Two qubits with antisymmetric exchange, and one mode with transverse coupling

With Pauli matrices X, Y, Z and an untruncated oscillator a, in units of a's quantum,
H = −0.5(X₁Z₂ − Z₁X₂) + a†a + 0.6X₂(a + a†).
Bound the ground energy E from below, by sums of squares and by constraints on the ground state's moments.

Bounds are rounded outwards (lower ones down, upper ones up). Gaps and percentages come from the printed numbers, unless stated otherwise.

H is real and commutes with Z₁X₂ and X₁Z₂(−1)^(a†a). A Ritz state with up to 8 quanta gives E ≤ −1.19761529, which is S ≈ 0.198 below the uncoupled level at −1.000. Dropping the square A†A with A = 0.6X₂ + a leaves −0.36 − 0.5(X₁Z₂ − Z₁X₂), so E ≥ −1.3600, a gap of 0.82 S.

Any other squares A†A may be dropped too, if what remains acts on the qubits alone. Letting A combine a, a† and qubit operators of the same symmetry gives −1.2164, closing 88% of that gap. Further terms in A, the best pair first, with the runners-up in brackets:
X₁Z₂a and X₁Z₂a†: −1.1995, 99% closed (in their place, the pair with Y₁Y₂a would reach about −1.1995 and that with Z₁X₂a −1.2164).

Pruned and rounded, such a certificate is H = R + Σ Qᵢⱼvᵢ†vⱼ, with Q positive semidefinite and given by its lower triangle:
v = (X₂, iX₁Y₂, a, a†, X₁Z₂a, X₁Z₂a†),
Q = [0.329; 0.271, 0.329; 0.235, 0.065, 0.479; 0.065, 0.065, 0, 0.021; 0.065, 0.235, −0.021, 0, 0.479; 0.065, 0.065, 0, 0.021, 0, 0.021].
Expanding reproduces H's terms with oscillators, here up to adjoints:
X₂a: 0.235 + 0.065 + 0.235 + 0.065 = 0.6
a†a: 0.479 + 0.021 + 0.479 + 0.021 = 1
iX₁Y₂a: −0.065 + 0.065 − 0.065 + 0.065 = 0
X₁Z₂a†a: −2·0.021 + 2·0.021 = 0
What remains is R = −0.7 + 0.5Z₁X₂, whose lowest eigenvalue gives E ≥ −1.2. This short version closes 99% of the first gap.

Allowing every A that is linear in the oscillator is the same as minimizing ⟨H⟩ over moments of degree 2 with all ⟨A†A⟩ ≥ 0, and gives −1.1995. An eigenstate also has ⟨[H, O]⟩ = 0, which that optimum violates. Of the most violated cases, these four gain most, with shares from unrounded bounds:
[H, Z₁a] = −0.6Z₁X₂ − Z₁a + iY₁Z₂a has the mean −0.011. Imposed alone, it closes 4.5% of what is left.
[H, X₂a] = −0.6 − X₂a − iX₁Y₂a has the mean 0.011. Imposed alone, it closes 4.5% of what is left.
[H, iX₁Y₂a] = −0.6X₁Z₂ − X₂a − iX₁Y₂a − 1.2(X₁Z₂a² + X₁Z₂a†a) has the mean −0.011. Imposed alone, it closes 1.2% of what is left.
[H, iY₁Z₂a] = 0.6Y₁Y₂ + Z₁a − iY₁Z₂a + 1.2(Y₁Y₂a² + Y₁Y₂a†a) has the mean −0.011. Imposed alone, it closes 1.2% of what is left.
A ground state has ⟨O†[H, O]⟩ ≥ 0 as well, since O cannot lower its energy. One case limits the fourth moment:
O = a²: ⟨1.2X₂a†²a + 2a†²a²⟩ ≤ 0.

In the table O runs over the products whose commutator fits the degree, and ⟨Oᵢ†[H, Oⱼ]⟩ is a positive matrix.
constraints | moments | lower bound | gap/S | time
degree 2: squares | 15 | −1.1995 | 0.0095 | 10 ms
and [H, O] | 15 | −1.1989 | 0.0065 | 10 ms
and O†[H, O] | 15 | −1.1989 | 0.0065 | 30 ms
degree 4: squares alone | 35 | −1.1995 | 0.0095 | 30 ms
and O†[H, O] for O = a² | 35 | −1.197627 | 5.9e-5 | 20 ms
and [H, O] | 35 | −1.1976238 | 4.3e-5 | 20 ms
and O†[H, O] | 35 | −1.19761532* | 1.5e-7 | 50 ms
*Proved, but the solver was too inaccurate to tell whether these constraints give more.
Squares of degree 4 alone gain nothing, as their quartic terms cannot cancel. The solver's residuals are bounded with the ground state's ‖aᵏψ‖ ≤ 0.6ᵏ, which follows from taking those powers for O. Maximizing ⟨H⟩ under the last row's constraints gives E ≤ −1.1976152 with no trial state.

With ⟨H⟩ held below the Ritz bound, the sixth row encloses these moments of the equal mixture of ground states:
moment | first row's optimum (uncertified) | proved
⟨X₁Z₂⟩ | 0.802 | [0.8054, 0.8055]
⟨Z₁X₂⟩ | −1.000 | [−1.0000, −0.9999]
⟨X₂a⟩ | −0.370 | [−0.3610, −0.3609]
⟨a²⟩ | 0.222 | [0.2165, 0.2166]
⟨a†a⟩ | 0.146 | [0.1382, 0.1383]